Counting the vibrational levels of ⁴⁰Ca²⁺–⁴He

Let ρ = r/(2.4 Å) > 0 be the scaled separation in ⁴⁰Ca²⁺–⁴He, and u = 1/ρ. Without rotation, in cm⁻¹,

H = −B d²/dρ² + V, B = 0.8045, V = −1560u⁴ + 1300u⁶ − 6470u⁸ + 8970u¹⁰ − 4070u¹² + 610u¹⁴.

B belongs to the reduced mass 3.638 daltons. V was fitted to counterpoise-corrected CCSD(T) energies in a diffuse triple-zeta basis from 1.9 to 6.3 Å (rms error 0.3% of the depth), so its coefficients are not the true long-range constants. The rounded numbers define H, whose continuum starts at 0.

Bound the number N of negative eigenvalues, and the scattering length of this model. All claims are about this model, not about experiment.

Bounds on the scattering length, and figures marked "at least" or "at most", are rounded outwards (lower ones down, upper ones up).

The substitution ψ(ρ) = ρφ(u) turns ⟨H⟩/B into ∫(φ′² + qφ²)du, where bound states have φ(0) = 0, and

q = V/(Bu⁴) ≈ −1939 + 1616u² − 8042u⁴ + 11150u⁶ − 5059u⁸ + 758.2u¹⁰.

The long tail is now a finite well, since q ≥ 0 beyond u ≈ 1.20605. Bargmann's bound is the integral of u|q| over that well, about 1410.27 − 854.72 + 4125.01 − 6238.88 + 3294.06 − 598.44 = 1137.3, so N ≤ 1137.

The curve Au⁶ − Cu⁴ is solvable at zero energy, by u·exp(−√(A/B)u²/2) times Laguerre polynomials, and gains a level each time C/√(AB) passes 3, 7, 11, …. It lies under V for A = 1600 and C = 2842, as 1282 − 300u² − 6470u⁴ + 8970u⁶ − 4070u⁸ + 610u¹⁰ ≥ 0. Then C/√(AB) = 79.21, so N ≤ 20.

By Sturm's oscillation theorem, N is the number of nodes of the solution of φ″ = qφ that decays into the repulsive wall; it need not vanish at u = 0. Enclose q between staircases and integrate from a point beyond which q ≥ 0. The higher staircase, started with φ = 0, raises H and can only lose nodes. The lower one, started with φ′ = 0, can only gain them. On 5 steps of 0.25, with the phase 0.25√(−q) of each step in units of π:

u | q at most | phase | nodes so far | q at least | phase | nodes so far
1.25 to 1 | 400 | – | 0 | −1520 | 3.10 | 3
1 to 0.75 | −1510 | 3.09 | 3 | −2060 | 3.61 | 7
0.75 to 0.5 | −1880 | 3.45 | 6 | −2060 | 3.61 | 10
0.5 to 0.25 | −1840 | 3.41 | 10 | −1890 | 3.46 | 14
0.25 to 0 | −1860 | 3.43 | 13 | −1940 | 3.51 | 17

These staircases give 13 ≤ N ≤ 17. Once the two counts agree, no level crosses zero between the staircases, and the scattering length −2.4φ′(0)/φ(0) Å lies between theirs. Starting from u = 1.5:

steps | N | scattering length (Å) | time
16 | 15 to 16 | no bound | 60 ms
64 | 15 to 16 | no bound | 200 ms
256 | 15 to 16 | no bound | 10 ms
1024 | 15 | [−772, −489] | 60 ms
4096 | 15 | [−634, −569] | 200 ms
16384 | 15 | [−608, −591] | 900 ms
65536 | 15 | [−601.7, −597.6] | 3.7 s

So ⁴⁰Ca²⁺–⁴He has exactly 15 vibrational levels in this model. Bargmann's integral is 75.8 times that, and the solvable curve has 5 too many. The semiclassical count, the integer part of ∫√(−q)du/π + 1/4 = 15.943, is right. Gribakin and Flambaum's estimate of the length is −105.684 tan 15.4428817π = −582.6 Å, which is too high by at least 14 Å. Some other isotopes, with 65536 steps:

pair | B | semiclassical | N | scattering length (Å)
⁴⁰Ca²⁺–³He | 1.044 | 14.03 | 14 | [1062, 1076]
⁴²Ca²⁺–³He | 1.04 | 14.05 | 14 | [540.8, 544.1]
⁴⁴Ca²⁺–³He | 1.037 | 14.07 | 14 | [392.5, 394.3]

Gaps and ratios use the printed bounds unless stated. Intermediate decimals and uncertified values are each rounded from full precision.